Boundary terms in a cluster bound for the extended Hubbard model on a chain with triangles, four-rings and four sites per cell at n = 1

Spin-½ electrons move on an infinite one-dimensional lattice with sites A, B, C and D in each cell. Each cell's bonds, with the far end's cell offset in brackets, are of five types:
  α: A–C, B–D
  β: A–D, B–C
  γ: C–D
  δ: B–A(1)
  ζ: D–C(1)
Coordination numbers are 3 for A and B, and 4 for C and D.

  H = Σ_bonds [−t T_ij + V q_i q_j] + Σ_sites (U/2) q_i²,

with T_ij = Σ_σ (c†_iσ c_jσ + h.c.) and q_i = n_i − 1. Here t = 1, V = 1.5 and U = 10. There is n = 1 electron per site, and e is the ground-state energy per site.

Take the clusters I = B0 C0 D0 A1 and II = B0 D0 A1 C1, with sites numbered 1 to 4 in that order. Sites are named by position, so B1 is site B of cell 1. Which equalities between the means of equivalent operators raise their lower bound on e most, once the weights of H's own terms are optimized?

Bounds are rounded outwards (lower ones down, upper ones up). Gaps and percentages come from the printed numbers.

Averaging a ground state over the lattice's symmetries keeps its energy and gives equivalent terms equal means. The equivalent sites are A ~ B and C ~ D. So if a cluster operator h has the same total coefficient, for each type of term, as one cell of H − μ Σ q_i, then 4e = ⟨h⟩, which is at least the lowest level λ of h over all sectors of particle number and Sᶻ. Each bound has its own best μ, and a cluster's means refer to a mixture of the lowest states of h with the right density. Cluster I has the bonds α 13, β 12, γ 23, δ 14. Cluster II has the bonds α 12 34, δ 13, ζ 24. Equal weights on all their symmetric copies give
  h on I = −(T_13 + T_23) − 2 T_12 − (2/3) T_14 + (10/3)(q_1² + q_2² + q_3² + q_4²) + 1.5(q_1 q_3 + q_2 q_3) + 3 q_1 q_2 + q_1 q_4 − μ[(2/3)(q_1 + q_2 + q_3 + q_4)],
  h on II = −0.5(T_12 + T_34) − (1/3) T_13 − T_24 + (5/3)(q_1² + q_2² + q_3² + q_4²) + 0.75(q_1 q_2 + q_3 q_4) + 0.5 q_1 q_3 + 1.5 q_2 q_4 − μ[(1/3)(q_1 + q_2 + q_3 + q_4)],
and, adding the two λ, e ≥ −1.1296 at μ ≈ 0.00. The largest sector has 36 states. Some of the means that should agree are (uncertified)
  q_1² in I 0.307, q_4² in I 0.014, q_1² in II 0.049;
  q_2² in I 0.308, q_3² in I 0.053, q_2² in II 0.286;
  T_13 in I 0.262, T_12 in II 0.306;
  T_14 in I 0.255, T_13 in II 0.608;
  q_1 q_4 in I −0.009, q_1 q_3 in II −0.028;
  q_1 in I −0.018, q_4 in I 0.002, q_1 in II 0.000;
  q_2 in I −0.033, q_3 in I 0.049, q_2 in II 0.000.
The optimized weights, at μ = 0.31, round to
  h on I = −1.42 T_13 − 2 T_12 − T_23 − 0.95 T_14 + 9.95 q_1² + 0.06 q_4² + 4.28 q_2² + 0.83 q_3² + 2.16 q_1 q_3 + 3 q_1 q_2 + 1.5 q_2 q_3 + 1.53 q_1 q_4 − 0.84 q_1 + 0.24 q_4 − 1.28 q_2 − 0.81 q_3.
  h on II = −0.58(T_12 + T_34)/2 − 0.05 T_13 − T_24 − 0.01(q_1² + q_3²)/2 + 4.89(q_2² + q_4²)/2 + 0.84(q_1 q_2 + q_3 q_4)/2 − 0.03 q_1 q_3 + 1.5 q_2 q_4 − 0.02(q_1 + q_3)/2 + 1.47(q_2 + q_4)/2.
With 0, 1, 2, … electrons the lowest levels are about 26.00, 7.76, −0.70, −2.020, −2.033, −1.95, −1.24, 4.20, 20.62 on I; 5.74, 1.09, −1.034, −1.033, −1.040, −1.030, −1.036, 2.53, 8.64 on II. The proved minima give e ≥ [−2.0335 − 1.0398]/4 ≥ −0.7684. A separate certificate, not shown, has less rounded coefficients, and its own minima over all particle numbers give −0.7663.

Upper bounds come from trial states. Uncorrelated sites, filled at random so as to minimize just the on-site terms, have energy 0. A Hartree–Fock state in a doubled cell (local spins up to 0.46, hardly any net spin) gives e ≤ −0.3394. Matrix-product states of bond dimension 16, 40 and 100 give e ≤ −0.3934, −0.4114 and −0.4123. A gap is the distance from a lower bound to −0.4123, relative to the energy 0.4123 gained over the uncorrelated sites.

If operators F and G are equivalent in the lattice, a multiple of F − G may be added to h, and the best one forces ⟨F⟩ = ⟨G⟩. Below, operators are averaged over the permutations generated by (1 3)(2 4) in II. We write S_i for the spin at i, X_ij = Σ_σ (c†_iσ c_jσ + h.c.)(n_i,−σ − ½), Y_ij = Σ_σ (c†_iσ c_jσ + h.c.)(n_i,−σ − n_j,−σ)² and S_ij = ½ c†_i σ c_j + h.c. (σ being the Pauli matrices). For the five types of operator whose means disagree most, among simple ones on up to three orbitals, imposing just the most violated relation gives
  T_14 in II − T_34 in I, with mean 0.484: e ≥ −0.7549;
  Y_14 in II − Y_34 in I, with mean 0.364: e ≥ −0.7605;
  S_1·S_23 in II − S_1·S_34 in I, with mean 0.311: e ≥ −0.7575;
  S_1·S_4 in II − S_3·S_4 in I, with mean 0.253: e ≥ −0.7544;
  X_14 in II − X_43 in I, with mean 0.246: e ≥ −0.7554.
Each step below makes such trials and keeps the best, reoptimizing all coefficients. An arrow is a translation, and ~ another symmetry.
step | F | G | their sites | ⟨F⟩, ⟨G⟩ before | both after | lower bound | its rise as a share of the starting gap
1 | S_1·S_4 in II | S_3·S_4 in I | B0 C1 ~ D0 A1 | 0.073, −0.180 | 0.045 | −0.7544 | 3.4%
2 | X_14 in II | X_43 in I | B0 C1 ~ A1 D0 | 0.118, −0.089 | 0.020 | −0.7402 | 4.0%
3 | T_14 in II | T_34 in I | B0 C1 ~ D0 A1 | 0.007, −0.476 | −0.012 | −0.7302 | 2.8%
4 | S_1·S_23 in II | S_1·S_34 in I | B0 D0 A1 → B0 D0 A1 | 0.125, −0.151 | −0.065 | −0.7226 | 2.1%
5 | X_31 in I | X_21 in II | D0 B0 → D0 B0 | 0.068, −0.012 | 0.029 | −0.7163 | 1.8%
6 | X_13 in I | X_12 in II | B0 D0 → B0 D0 | 0.049, −0.032 | 0.025 | −0.7101 | 1.8%
7 | q_1 q_4 in II | q_3 q_4 in I | B0 C1 ~ D0 A1 | −0.005, −0.063 | −0.007 | −0.7059 | 1.2%
8 | X_32 in I | X_23 in I | D0 C0 ~ C0 D0 | 0.059, −0.011 | 0.019 | −0.7037 | 0.6%
9 | q_2 T_13 in II | q_3 T_14 in I | D0 B0 A1 → D0 B0 A1 | 0.004, −0.038 | 0.002 | −0.7012 | 0.7%

At step 2 the largest mismatch, 0.344 between S_1·S_23 in II and S_1·S_34 in I, would have gained 0.0084, against 0.0142 for the one kept.

Optimizing the weights of H's terms imposes 12 relations and gives −0.7663. Whole families, with P_ij = c†_i↑ c†_i↓ c_j↓ c_j↑ + h.c. and R_kij = c†_k↑ c†_k↓ (c_i↓ c_j↑ + c_j↓ c_i↑) + h.c., add to that:
family | more relations | lower bound | share of that gap closed
+ S_k·S_ij | 3 | −0.7336 | 9.2%
+ q_k² T_ij | 3 | −0.7433 | 6.5%
+ Y_ij | 3 | −0.7454 | 5.9%
+ X_ij | 7 | −0.7467 | 5.5%
+ S_i·S_j | 3 | −0.7505 | 4.5%
+ T_ij | 1 | −0.7549 | 3.2%
+ q_i² q_j² | 3 | −0.7562 | 2.9%
+ R_kij | 3 | −0.7568 | 2.7%
+ q_i q_j | 1 | −0.7581 | 2.3%
+ q_k² S_i·S_j | 3 | −0.7606 | 1.6%
+ q_i q_j² | 7 | −0.7626 | 1.0%
+ q_k T_ij | 3 | −0.7629 | 1.0%
+ q_k S_i·S_j | 3 | −0.7650 | 0.4%
+ P_ij | 3 | −0.7660 | 0.1%
+ the families on up to two orbitals together | 28 | −0.6936 | 21%
+ the families on up to three orbitals together | 47 | −0.6842 | 23%
The first eight families' largest mismatches at the optimized weights are S_1·S_23 in II 0.133 against S_1·S_34 in I −0.178; q_4² T_13 in I 0.090 against q_1² T_34 in II −0.017; Y_14 in II 0.028 against Y_34 in I −0.336; X_14 in II 0.104 against X_43 in I −0.142; S_1·S_4 in II 0.073 against S_3·S_4 in I −0.180; T_14 in II 0.042 against T_34 in I −0.442; q_3² q_4² in I 0.062 against q_1² q_4² in II 0.022; R_134 in II 0.016 against R_413 in I −0.057.
The family q_k q_i q_j, with one relation, gains next to nothing alone and has no row. The last row took 0.6 s from a warm start, and the nine chosen relations reach 79% of its gain over their starting point.

The gap 0.2719 of the best bound splits among the terms of H by the difference of their uncertified means:
term | coefficient per site | mean in the bound | in the best trial state | part of the gap
q_i² on A and B | 2.5 | 0.1231 | 0.0764 | −0.1168
q_i² on C and D | 2.5 | 0.1533 | 0.0851 | −0.1705
T_ij on α bonds | −0.5 | 0.3228 | 0.4575 | −0.0674
q_i q_j on α bonds | 0.75 | −0.0198 | −0.0227 | −0.0022
T_ij on β bonds | −0.5 | 0.9560 | 0.4324 | 0.2618
q_i q_j on β bonds | 0.75 | −0.0757 | −0.0223 | 0.0401
T_ij on γ bonds | −0.25 | 0.5395 | 0.1291 | 0.1026
q_i q_j on γ bonds | 0.375 | −0.0581 | −0.0068 | 0.0192
T_ij on δ bonds | −0.25 | 0.5046 | 0.5410 | −0.0091
q_i q_j on δ bonds | 0.375 | −0.0269 | −0.0277 | −0.0003
T_ij on ζ bonds | −0.25 | 1.2977 | 0.5828 | 0.1787
q_i q_j on ζ bonds | 0.375 | −0.1248 | −0.0300 | 0.0356
These approximate parts add up to 0.2717.

Result: −0.6842 ≤ e ≤ −0.4123, a gap of 66%. The lower bound comes from adding the families on up to three orbitals together, by a separate certificate that is not shown. The best mean-field energy found, −0.3394, is too high by 0.0729 to 0.3448.